Weighted clusters for the spin-1/2 XXZ model on the stacked triangular lattice, J = (1, 0.5), Δ = −0.5

Spins 1/2 sit on the infinite stacked triangular lattice (identical layers directly above each other). Its 3D cell has one site (A), and A(1,0,0) is A shifted by (1,0,0) cells. Each cell's four bonds form two symmetry classes:
class 1, J₁ = 1: A–A(1,0,0), A–A(0,1,0), A–A(1,−1,0) (in a layer, making sheets)
class 2, J₂ = 0.5: A–A(0,0,1) (between layers, making chains)
H = Σ J (SˣᵢSˣⱼ + SʸᵢSʸⱼ + Δ SᶻᵢSᶻⱼ) counts each bond once, with Δ = −0.5 and ħ = 1. Bound the ground-state energy per site, e.

Bounds are rounded outwards (lower ones down, upper ones up), and a tiny safety margin can shift even round values. Gaps and percentages come from the printed numbers.

Let t₁, t₂ be the means of ⟨SˣSˣ + SʸSʸ⟩ over each class and z₁, z₂ those of ⟨SᶻSᶻ⟩ over each class. Then e = 3t₁ + 0.5 t₂ − 1.5 z₁ − 0.25 z₂. One bond splits by its total Sᶻ, with levels −0.375, 0.625, −0.125 in class 1; −0.1875, 0.3125, −0.0625 in class 2. Term by term, e ≥ −3 × 0.375 − 0.1875 = −1.3125.

Any state bounds e from above. These repeat a unit along the given cell vectors, perhaps with commuting or disjoint gates on top, so that interval arithmetic can evaluate them on the infinite lattice.
optimized unit | repeated by | e ≤
six unentangled spins | (2,−1,0) (1,1,0) (0,0,2) | −0.5 + 10⁻⁶
six spins with 24 commuting gates exp(−iθSᶻSᶻ), one a bond, in local axes | (2,−1,0) (1,1,0) (0,0,2) | −0.5011
one 6-site cluster | (2,−1,0) (1,1,0) (0,0,2) | −0.5006
one 6-site cluster joined by two 3-site gates | (2,−1,0) (1,1,0) (0,0,2) | −0.5006

For Anderson's cluster bound, spread one cell's total couplings, 3 for t₁, 0.5 for t₂, −1.5 for z₁ and −0.25 for z₂, over the matching terms in a cluster, to make an operator W. Averaged over its symmetry copies, ⟨W⟩ = e in the ground state, so e ≥ λ for its lowest eigenvalue λ. The weights can be tuned, and other terms added with weights that cancel over equivalent places, since neither changes that average. These are six of 39 clusters tried with tuned weights, each the best trade-off of bound and simplicity in its size range, except III, picked as a weaker contrast:
I, a class-2 bond with three of its 14 neighbours: A, A(0,0,1), A(−1,0,0), A(0,−1,0), A(−1,1,0)
II, A with six of its eight neighbours: A, A(0,−1,0), A(−1,1,0), A(0,1,0), A(1,−1,0), A(0,0,1), A(0,0,−1)
III, a class-2 bond with six of its 14 neighbours: A, A(0,0,1), A(−1,0,0), A(0,−1,0), A(−1,1,0), A(0,1,0), A(1,−1,0), A(1,0,0)
IV, A with its eight neighbours: A, A(0,0,1), A(0,0,−1), A(1,0,0), A(−1,0,0), A(0,1,0), A(0,−1,0), A(1,−1,0), A(−1,1,0)
V, A with its eight neighbours and two further sites: A, A(0,0,1), A(0,0,−1), A(0,0,2), A(0,0,−2), A(1,0,0), A(−1,0,0), A(0,1,0), A(0,−1,0), A(1,−1,0), A(−1,1,0)
VI, A with its eight neighbours and four further sites: A, A(0,0,1), A(0,0,−1), A(0,0,2), A(0,0,−2), A(0,0,3), A(0,0,−3), A(1,0,0), A(−1,0,0), A(0,1,0), A(0,−1,0), A(1,−1,0), A(−1,1,0)

The table has certified lower bounds on e, with the number of free weights in brackets. The gap is from a row's best bound to the best trial state's energy, relative to that energy's magnitude, 0.5011.
cluster | sites | bonds by class | equal weights | tuned weights | added pair terms | added four-site terms | gap | seconds
I | 5 | 5+1 | −0.6726 | −0.5426 (4) | −0.5421 (6) | −0.5417 (10) | 8.1% | 0.1
II | 7 | 6+2 | −0.5233 | −0.5146 (2) | none free | none free | 2.7% | 0.5
III | 8 | 12+1 | −0.6335 | −0.5312 (2) | none free | −0.5306 (3) | 5.9% | 0.6
IV | 9 | 12+2 | −0.5957 | −0.5110 (2) | none free | −0.5109 (3) | 2.0% | 0.9
V | 11 | 12+4 | −0.5929 | −0.5089 (4) | −0.5087 (6) | −0.5086 (9) | 1.5% | 1
VI | 13 | 12+6 | −0.5916 | −0.5082 (6) | −0.5079 (14) | not run | 1.4% | 2
On VI, tuned weights close 92% of the gap from −0.5916 and added pair terms 0.33%. The 7 sites of II beat the 8 of III by 0.016.

Number the sites of V from 1 to 11. Each row's terms share its weight evenly.
for | terms | equal weight | mean in a ground state of that W | tuned weight
t₁ | 1–6, 1–7, 1–8, 1–9, 1–10, 1–11 | 1.5 | −0.036 | 2.01
t₁ | 6–8, 6–10, 7–9, 7–11, 8–11, 9–10 | 1.5 | −0.300 | 0.99
t₂ | 1–2, 1–3 | 0.25 | −0.286 | 0.39
t₂ | 2–4, 3–5 | 0.25 | −0.375 | 0.11
z₁ | 1–6, 1–7, 1–8, 1–9, 1–10, 1–11 | −0.75 | −0.004 | −1
z₁ | 6–8, 6–10, 7–9, 7–11, 8–11, 9–10 | −0.75 | −0.068 | −0.5
z₂ | 1–2, 1–3 | −0.125 | −0.058 | −0.19
z₂ | 2–4, 3–5 | −0.125 | −0.127 | −0.06
Equal weights let t₁ be −0.300 on 6–8 but −0.036 on the equivalent 1–6. Tuning gives these two terms the weights 0.17 and 0.34, and both means become −0.133 in a mixture of the tuned W's lowest states. For total Sᶻ = 1/2, 3/2, 5/2, 7/2, 9/2, W's lowest levels are −0.5089, −0.5069, −0.5015, −0.4975, −0.4841, and no other sector goes below the least of them. With these rounded weights, interval Cholesky factorization proves W ≥ −0.5090, so e ≥ −0.5090. The table's −0.5089 comes from a separate certificate, with the weights tuned to seven decimals.

The best lower bound is the table's entry for VI with added pair terms, whose certificate isn't printed. So −0.5079 ≤ e ≤ −0.5011. Diagonalizing 16 sites with periods (2,0,1) (2,−2,−1) (0,2,−2) gives an uncertified −0.4375, which the upper bound rules out for the infinite lattice.
uncertified mean | optimum of cluster VI | best trial state | difference × coefficient in e
t₁ | −0.1324 | −0.1247 | 0.0231
t₂ | −0.2890 | −0.2586 | 0.0152
z₁ | −0.0155 | 0.0000 | −0.0233
z₂ | −0.0424 | −0.0089 | −0.0084
The last column adds up to 0.0066, which differs from cluster VI's gap of 0.0068 owing to rounding.

Retuning cluster V, without added terms, at other values of Δ gives these bounds, beside its uncertified means:
Δ | e ≥ | t₁ | t₂ | z₁ | z₂
−1.1 | −0.9626 | 0.00 | 0.00 | 0.25 | 0.25
−0.9 | −0.7876 | 0.00 | 0.00 | 0.25 | 0.25
−0.7 | −0.6126 | 0.00 | 0.00 | 0.25 | 0.25
−0.3 | −0.5263 | −0.14 | −0.29 | −0.03 | −0.04
−0.1 | −0.5488 | −0.14 | −0.27 | −0.03 | −0.03
0.3 | −0.6022 | −0.14 | −0.26 | −0.05 | −0.03
Used as a trial state at another Δ, the original ground state has energy e + (3z₁ + 0.5 z₂)(Δ + 0.5), which can't be below that row's bound. Since e ≤ −0.5011, Δ = −0.1 gives 3z₁ + 0.5 z₂ ≥ (−0.5488 + 0.5011)/0.4 ≥ −0.120 and Δ = −0.7 gives 3z₁ + 0.5 z₂ ≤ (−0.6126 + 0.5011)/(−0.2) ≤ 0.558.